Blume–Capel model on the Lieb lattice, with J₁, J₂, J₃ and D

The infinite Lieb lattice consists of the integer points (x, y) with no odd coordinate (type A) or one (type B), with metric R² = x² + y². Each site has a spin S = 0 or ±1, and H = Σ J SᵢSⱼ + Σ D Sᵢ², counting each pair once, with couplings labelled by symmetry class.

class | R² | example | pairs per site
1 | 1 | (0,0) to (1,0), A–B | 4/3
2 | 2 | (1,0) to (0,1), B–B | 4/3
3 | 4 | (0,0) to (2,0), A–A | 2/3

Bound the ground-state energy per site, E₀, for (J₁, J₂, J₃, D) = (4, −1, 4, 4), (−20, −11, 19, 16), (10, 4, 1, 6) and (−3, 1, 1, 3).

With spatial averages Q = ⟨S²⟩ and C = ⟨SᵢSⱼ⟩, the energy per site is E = (4/3)J₁C₁ + (4/3)J₂C₂ + (2/3)J₃C₃ + (1/3)DQ_A + (2/3)DQ_B. An inequality that holds in every state of a small cluster can be averaged over all the cluster's symmetry images. That makes it a linear constraint on these moments in any configuration, periodic or not. Below, a, b, c, … are the values on a cluster's sites, in order, and brackets give the classes of their pairs. Each step adds a constraint that the last optimum violates, and minimizes E again. The steps were picked from a wider search, with the final certificate known.

For (4, −1, 4, 4), E = (4/3)Q_A + (8/3)Q_B + (16/3)C₁ − (4/3)C₂ + (8/3)C₃. Term by term, E ≥ −28/3 at the moments (Q_A, Q_B, C₁, C₂, C₃) = (0, 0, −1, 1, −1).
On the pair a (1,0), b (0,1) [types BB; in class 2], the integer N = a−b has ⟨N⟩ = 0 and ⟨N²⟩ = 2Q_B − 2C₂, so N(N−1) ≥ 0 gives L₁ = Q_B − C₂ ≥ 0. It was −1 at the last optimum; now linear programming gives E ≥ −8 at (0, 0, −1, 0, −1).
On (0,0), (1,0) [types AB; in class 1], b² + ab ≥ 0 in all 3² states, so L₂ = Q_B + C₁ ≥ 0. It was −1; now E ≥ −20/3 at (0, 1, −1, 1, −1).
On the sites of L₂, a² + ab ≥ 0 in all 3² states, so L₃ = Q_A + C₁ ≥ 0. It was −1; now E ≥ −16/3 at (1, 1, −1, 1, −1).
On the straight row a (0,0), b (1,0), c (2,0) [types ABA; ab, bc in class 1; ac in 3], a² + c² + ab + 2ac + bc ≥ 0 in all 3³ states, so L₄ = Q_A + C₁ + C₃ ≥ 0. It was −1; now E ≥ −8/3 at (1, 1, −1, 1, 0).
On the sites of L₄, ab + ac + bc ≥ −1 in all 3³ states, so L₅ = 1 + 2C₁ + C₃ ≥ 0. It was −1; now E ≥ −4/3 at (1/2, 1/2, −1/2, 1/2, 0).
The certificate is E + 4/3 = (4/3)L₁ + (4/3)L₂ + (4/3)L₄ + (4/3)L₅, in which no term is negative. From above, a search of periodic cells suggests S = −1 where x + y ≡ 0 mod 4; S = +1 for 2; otherwise S = 0 (6-site √2×√2 cell). Per cell SᵢSⱼ sums to 0 over 8, 0 over 8 and −4 over 4 pairs, and the moments are (1, 0, 0, 0, −1), so E₀ = −4/3.
Relative to the ordering energy (a uniformly random configuration’s energy minus this one’s), 8/3 + 4/3 = 4, the gap went 200%, 167%, 133%, 100%, 33%, 0, and dropping one constraint reopens it to 33% (L₁), 17% (L₂), 33% (L₄) or 33% (L₅). The simpler choice of S = +1 on type A and S = −1 on type B has moments (1, 1, −1, 1, 1), so the certificate's nonzero term is L₄ = 1, and it lies (4/3)·1 = 4/3 above the lower bound.

For (−20, −11, 19, 16), E = (16/3)Q_A + (32/3)Q_B − (80/3)C₁ − (44/3)C₂ + (38/3)C₃. With L₁ to L₅, E ≥ −130/3 at (0, 1, 1, 1, −1).
On the sites of L₂, a² − ab ≥ 0 in all 3² states, so L₆ = Q_A − C₁ ≥ 0. It was −1; now E ≥ −38 at (1, 1, 1, 1, −1).
On the sites of L₄, −ab + ac − bc ≥ −1 in all 3³ states, so L₇ = 1 − 2C₁ + C₃ ≥ 0. It was −2; now E ≥ −47/3 at (1/4, 1, 1/4, 1, −1/2).
On the sites of L₄, a² + c² − ab + 2ac − bc ≥ 0 in all 3³ states, so L₈ = Q_A − C₁ + C₃ ≥ 0. It was −1/2; now E ≥ −44/3 at (1/2, 1, 1/2, 1, 0).
The certificate is E + 44/3 = (32/3)L₁ + (10/3)L₆ + (32/3)L₇ + 2L₈ + 4(1 − C₂). Take S = 0 where x + y ≡ 0 mod 4; otherwise S = −1 (6-site √2×√2 cell). Per cell SᵢSⱼ sums to 4 over 8, 8 over 8 and 0 over 4 pairs, which matches the optimum, so E₀ = −44/3.
Relative to the ordering energy, 32/3 + 44/3 = 76/3, the gap went 113%, 92%, 3.9%, 0, and dropping one constraint reopens it to 42% (L₁), 13% (L₆), 42% (L₇) or 3.9% (L₈). For general couplings the multipliers are 2D/3 on L₁, (D − 4J₁ − 4J₃)/6 on L₆, (−4J₁ − D)/6 on L₇, (4J₁ + 4J₃ + D)/6 on L₈ and (−4J₂ − 2D)/3 on (1 − C₂). Varying J₂ alone, the proof holds for J₂ ≤ −8.

For (10, 4, 1, 6), E = 2Q_A + 4Q_B + (40/3)C₁ + (16/3)C₂ + (2/3)C₃. With L₁ to L₈, E ≥ −12 at (1, 1, −1, −1, 1).
On (0,0), (1,0), (0,1) [types ABB; ab, ac in 1; bc in 2], 2a² + b² + c² + 3ab + 3ac + 2bc ≥ 0 in all 3³ states, so L₉ = Q_A + Q_B + 3C₁ + C₂ ≥ 0. It was −2; now E ≥ −4 at (1, 0, 0, −1, −1).
On the sites of L₉, b² + c² + ab + ac + 2bc ≥ 0 in all 3³ states, so L₁₀ = Q_B + C₁ + C₂ ≥ 0. It was −1; now E ≥ −10/3 at (1, 1, −1/2, −1/2, 0).
On the sites of L₉, ab + ac + bc ≥ −1 in all 3³ states, so L₁₁ = 1 + 2C₁ + C₂ ≥ 0. It was −1/2; now E ≥ −8/3 at (1, 1/2, −1/2, 0, 0).
The certificate is E + 8/3 = (2/3)L₅ + (8/3)L₉ + (4/3)L₁₀ + (4/3)L₁₁ + (2/3)(1 − Q_A). Take S = −1 where 2x + y ≡ 0 mod 4; S = +1 for 2; otherwise S = 0 (6-site cell). Per cell SᵢSⱼ sums to −4 over 8, 0 over 8 and 0 over 4 pairs, which matches the optimum, so E₀ = −8/3.
Relative to the ordering energy, 4 + 8/3 = 20/3, the gap went 140%, 20%, 10%, 0, and dropping one constraint reopens it to 5.0% (L₅), 15% (L₉), 20% (L₁₀) or 10% (L₁₁). As C₃ = L₅ − L₉ + L₁₀ − (1 − Q_A), any configuration within ε of E₀ has −(3/2)ε ≤ C₃ ≤ (3/2)ε.

For (−3, 1, 1, 3), E = Q_A + 2Q_B − 4C₁ + (4/3)C₂ + (2/3)C₃. With L₁ to L₁₁, E ≥ −11/3 at (1, 0, 1, −1, 1).
On the sites of L₂, b² − ab ≥ 0 in all 3² states, so L₁₂ = Q_B − C₁ ≥ 0. It was −1; now E ≥ −11/6 at (1/2, 1/2, 1/2, −1, 0).
On the sites of L₉, 2a² + b² + c² − 3ab − 3ac + 2bc ≥ 0 in all 3³ states, so L₁₃ = Q_A + Q_B − 3C₁ + C₂ ≥ 0. It was −3/2; now E ≥ −8/15 at (4/5, 1/5, 1/5, −2/5, −3/5).
On the sites of L₁, a² + b² + 2ab ≥ 0 in all 3² states, so L₁₄ = Q_B + C₂ ≥ 0. It was −1/5; now E ≥ −5/12 at (3/4, 1/4, 1/4, −1/4, −1/2).
On the sites of L₄, a² + 2b² + c² − 3ab + 2ac − 3bc ≥ 0 in all 3³ states, so L₁₅ = Q_A + Q_B − 3C₁ + C₃ ≥ 0. It was −1/4; now E ≥ −1/3 at (1, 1/3, 1/3, −1/3, −1/3).
On the sites of L₉, b² + c² − ab − ac + 2bc ≥ 0 in all 3³ states, so L₁₆ = Q_B − C₁ + C₂ ≥ 0. It was −1/3; now E ≥ 0 at (0, 0, 0, 0, 0).
The certificate is E = (1/3)L₁₃ + (2/3)L₁₅ + L₁₆. Take S = −1 where y ≡ 0 mod 4; S = +1 for 2; otherwise S = 0 (6-site cell). Per cell SᵢSⱼ sums to 4 over 8, 0 over 8 and 0 over 4 pairs, and the moments are (1, 1/2, 1/2, 0, 0), so E₀ = 0.
Relative to the ordering energy, 2, the gap went 183%, 92%, 27%, 21%, 17%, 0, and dropping one constraint reopens it to 17% (L₁₃), 11% (L₁₅) or 17% (L₁₆). The simpler choice of S = −1 at (0,1); S = +1 at (1,0); otherwise S = 0, with periods (2,0), (0,2) (3-site cell) has moments (0, 1, 0, −1, 0), so the certificate's nonzero term is L₁₅ = 1, and it lies (2/3)·1 = 2/3 above the lower bound.

The searches whose results were kept took 0.1 s.